A sum of squares for the ionic Hubbard model on an open ladder of three rungs

The operator cᵢσ removes an electron of spin σ, with nᵢσ = c†ᵢσcᵢσ and nᵢ = nᵢ↑ + nᵢ↓. Summing over both spins, over all sites and over the bonds 1–2, 1–3, 2–4, 3–4, 3–5, 4–6, 5–6, H = −Σ t(c†ᵢσcⱼσ + h.c.) + Σ U nᵢ↑nᵢ↓ + Σ ε nᵢ. There are N particles. Enclose the lowest eigenvalue E₀ for
  (a) t = 1; U = −2; ε = 2 on sites 3, 4 and 0 elsewhere; N = 2
  (b) t = 2 on 1–2, 5–6 and 3 elsewhere; U = 2; ε = 2 on sites 3, 4 and 0 elsewhere; N = 2

Bounds are rounded outwards (lower ones down, upper ones up). Unless stated otherwise, percentages come from the rounded numbers as printed.

(a) The aim is to write the energy as a constant plus squares A†A, whose means cannot be negative. H is unchanged by complex conjugation, ↑ ↔ ↓ and the site permutations (1 5)(2 6) and (1 2)(3 4)(5 6). Average the ground state over the group that these generate, and write ≃ between operators that then have equal means. Then H ≃ 8n₃↑ − 8c†₁↑c₂↑ − 16c†₁↑c₃↑ − 4c†₃↑c₄↑ − 8n₁↑n₁↓ − 4n₃↑n₃↓. Take
  A₁ = 3n₁↓ − 4c†₁↓c₃↓ (a G condition, as squares of one-body operators are called)
    A₁†A₁ = 9n₁↓ + 16n₃↓ − 16n₁↓n₃↓ − (12c†₁↓c₃↓ + h.c.) ≃ 9n₁↑ + 16n₃↑ − 24c†₁↑c₃↑ − 16n₁↑n₃↑
  A₂ = 4n₅↑ + n₆↓ − 3c†₆↓c₅↓ − 4n₅↑n₅↓ + n₆↑n₆↓
    A₂†A₂ = 16n₅↑ + 9n₅↓ + n₆↓ − 16n₅↑n₅↓ + 8n₅↑n₆↓ − 9n₅↓n₆↓ + 3n₆↑n₆↓ − 8n₅↑n₅↓n₆↓ + 8n₅↑n₆↑n₆↓ − 8n₅↑n₅↓n₆↑n₆↓ − (3c†₅↓c₆↓ + 12n₅↑c†₅↓c₆↓ + 3n₆↑c†₅↓c₆↓ + h.c.) ≃ 26n₁↑ − 6c†₁↑c₂↑ − 13n₁↑n₁↓ − 9n₁↑n₂↑ + 8n₁↑n₂↓ − 30n₁↑c†₁↓c₂↓ − 8n₁↑n₁↓n₂↑n₂↓
  A₃ = 2n₃↑ − n₃↓ − c†₃↑c₄↑ + c†₄↑c₃↑ (a G condition)
    A₃†A₃ = 5n₃↑ + n₃↓ + n₄↑ − 4n₃↑n₃↓ − 2n₃↑n₄↑ − (2c†₃↑c₄↑ + h.c.) ≃ 7n₃↑ − 4c†₃↑c₄↑ − 4n₃↑n₃↓ − 2n₃↑n₄↑
  A₄ = 5c†₅↑c₅↓ − 3c†₅↑c₆↓ (a G condition)
    A₄†A₄ = 25n₅↓ + 9n₆↓ − 25n₅↑n₅↓ − 9n₅↑n₆↓ − (15c†₅↓c₆↓ − 15n₅↑c†₅↓c₆↓ + h.c.) ≃ 34n₁↑ − 30c†₁↑c₂↑ − 25n₁↑n₁↓ − 9n₁↑n₂↓ + 30n₁↑c†₁↓c₂↓
  (Σn − 2) ≃ −2 + 8n₁↑ + 4n₃↑, whose mean is 0
Let W = 24A₁†A₁ + 8A₂†A₂ + 36A₃†A₃ + 8A₄†A₄ − 87(Σn − 2), and compare it with the energy term by term:
operator | coefficient in W | in 36H
c†₁↑c₂↑ | 8·(−6) + 8·(−30) = −288 | −288
c†₁↑c₃↑ | 24·(−24) = −576 | −576
c†₃↑c₄↑ | 36·(−4) = −144 | −144
n₁↑n₁↓ | 8·(−13) + 8·(−25) = −304 | −288
n₃↑n₃↓ | 36·(−4) = −144 | −144
n₃↑ | 24·16 + 36·7 − 87·4 = 288 | 288
n₁↑ | 24·9 + 8·26 + 8·34 − 87·8 = 0 | 0
n₁↑n₃↑ | 24·(−16) = −384 | 0
n₁↑n₂↓ | 8·8 + 8·(−9) = −8 | 0
n₁↑c†₁↓c₂↓ | 8·(−30) + 8·30 = 0 | 0
n₁↑n₂↑ | 8·(−9) = −72 | 0
n₁↑n₁↓n₂↑n₂↓ | 8·(−8) = −64 | 0
n₃↑n₄↑ | 36·(−2) = −72 | 0
1 | −87·(−2) = 174 | 0
So 36H ≃ W − 174 + 16n₁↑n₁↓ + 72n₁↑n₂↑ + 8n₁↑n₂↓ + 384n₁↑n₃↑ + 72n₃↑n₄↑ + 64n₁↑n₁↓n₂↑n₂↓. As ⟨W⟩ ≥ 0 and products of n's have means in [0, 1] and the other terms in [−½, ½], E₀ ≥ −29/6 ≥ −4.8334.

For an upper bound, fill the orbital (2, 2, 1, 1, 1, 1) with both spins. Then γᵢⱼ = ⟨c†ᵢcⱼ⟩ for one spin is the sum of vᵢvⱼ/|v|² over the orbitals v, so γ₁₁ = γ₂₂ = γ₁₂ = 1/3, γ₃₃ = γ₄₄ = γ₅₅ = γ₆₆ = γ₃₄ = γ₃₅ = γ₄₆ = γ₅₆ = 1/12, γ₁₃ = γ₂₄ = 1/6. By Wick's theorem, ⟨nᵢnⱼ⟩ = γᵢᵢγⱼⱼ − γᵢⱼ², without the last term for opposite spins, so ⟨n₁↑n₁↓⟩ = ⟨n₂↑n₂↓⟩ = 1/9, ⟨n₃↑n₃↓⟩ = ⟨n₄↑n₄↓⟩ = ⟨n₅↑n₅↓⟩ = ⟨n₆↑n₆↓⟩ = 1/144. This gives −4·(1/3) − 8·(1/6) − 16·(1/12) = −4 from the hopping, −4·(1/9) − 8·(1/144) = −1/2 from the interaction and 8·(1/12) = 2/3 from the site terms. So ⟨H⟩ = −23/6 ≤ −3.8333.

Hence −4.8334 ≤ E₀ ≤ −3.8333, a gap of 25% of the energy that the trial state gains by hopping (4). Numerically (uncertified) E₀ ≈ −4.0784, so the lower bound has 75% of the slack. Of the unrounded lower bound's slack in the ground state, in shares rounded to add up, the squares in turn hold 28%, 33%, 24%, 7%, and the leftover terms 8%.

(b) Average as before. Then H ≃ 8n₃↑ − 16c†₁↑c₂↑ − 48c†₁↑c₃↑ − 12c†₃↑c₄↑ + 8n₁↑n₁↓ + 4n₃↑n₃↓. Take
  A₁ = 5n₆↑ − 4c†₆↑c₄↑ (a G condition)
    A₁†A₁ = 16n₄↑ + 25n₆↑ − 16n₄↑n₆↑ − (20c†₄↑c₆↑ + h.c.) ≃ 25n₁↑ + 16n₃↑ − 40c†₁↑c₃↑ − 16n₁↑n₃↑
  A₂ = n₃↑ − c†₃↑c₄↑ (a G condition)
    A₂†A₂ = n₃↑ + n₄↑ − n₃↑n₄↑ − (c†₃↑c₄↑ + h.c.) ≃ 2n₃↑ − 2c†₃↑c₄↑ − n₃↑n₄↑
  A₃ = 4n₁↑ − 5c†₁↑c₂↑ (a G condition)
    A₃†A₃ = 16n₁↑ + 25n₂↑ − 25n₁↑n₂↑ − (20c†₁↑c₂↑ + h.c.) ≃ 41n₁↑ − 40c†₁↑c₂↑ − 25n₁↑n₂↑
  (Σn − 2) ≃ −2 + 8n₁↑ + 4n₃↑, whose mean is 0
Let W = 6A₁†A₁ + 30A₂†A₂ + 2A₃†A₃ − 29(Σn − 2):
operator | in W | in 5H
c†₁↑c₂↑ | 2·(−40) = −80 | −80
c†₁↑c₃↑ | 6·(−40) = −240 | −240
c†₃↑c₄↑ | 30·(−2) = −60 | −60
n₁↑n₁↓ | 0 | 40
n₃↑n₃↓ | 0 | 20
n₃↑ | 6·16 + 30·2 − 29·4 = 40 | 40
n₁↑ | 6·25 + 2·41 − 29·8 = 0 | 0
n₁↑n₃↑ | 6·(−16) = −96 | 0
n₃↑n₄↑ | 30·(−1) = −30 | 0
n₁↑n₂↑ | 2·(−25) = −50 | 0
1 | −29·(−2) = 58 | 0
So 5H ≃ W − 58 + 40n₁↑n₁↓ + 50n₁↑n₂↑ + 96n₁↑n₃↑ + 20n₃↑n₃↓ + 30n₃↑n₄↑. Thus E₀ ≥ −58/5 = −11.6.

For an upper bound, fill the orbital (3, 3, 4, 4, 3, 3) with both spins. Then γ₁₁ = γ₂₂ = γ₅₅ = γ₆₆ = γ₁₂ = γ₅₆ = 9/68, γ₃₃ = γ₄₄ = γ₃₄ = 4/17, γ₁₃ = γ₂₄ = γ₃₅ = γ₄₆ = 3/17. By Wick's theorem, ⟨n₁↑n₁↓⟩ = ⟨n₂↑n₂↓⟩ = ⟨n₅↑n₅↓⟩ = ⟨n₆↑n₆↓⟩ = 81/4624, ⟨n₃↑n₃↓⟩ = ⟨n₄↑n₄↓⟩ = 16/289. This gives −16·(9/68) − 48·(3/17) − 12·(4/17) = −228/17 from the hopping, 8·(81/4624) + 4·(16/289) = 209/578 from the interaction and 8·(4/17) = 32/17 from the site terms. So ⟨H⟩ = −6455/578 ≤ −11.1678.

Hence −11.6 ≤ E₀ ≤ −11.1678, a gap of 3.2% of the energy that the trial state gains by hopping (13.412). Numerically E₀ ≈ −11.2320, so the lower bound has 85% of the slack. The squares hold 6%, 2%, 17%, and the leftover terms 75%.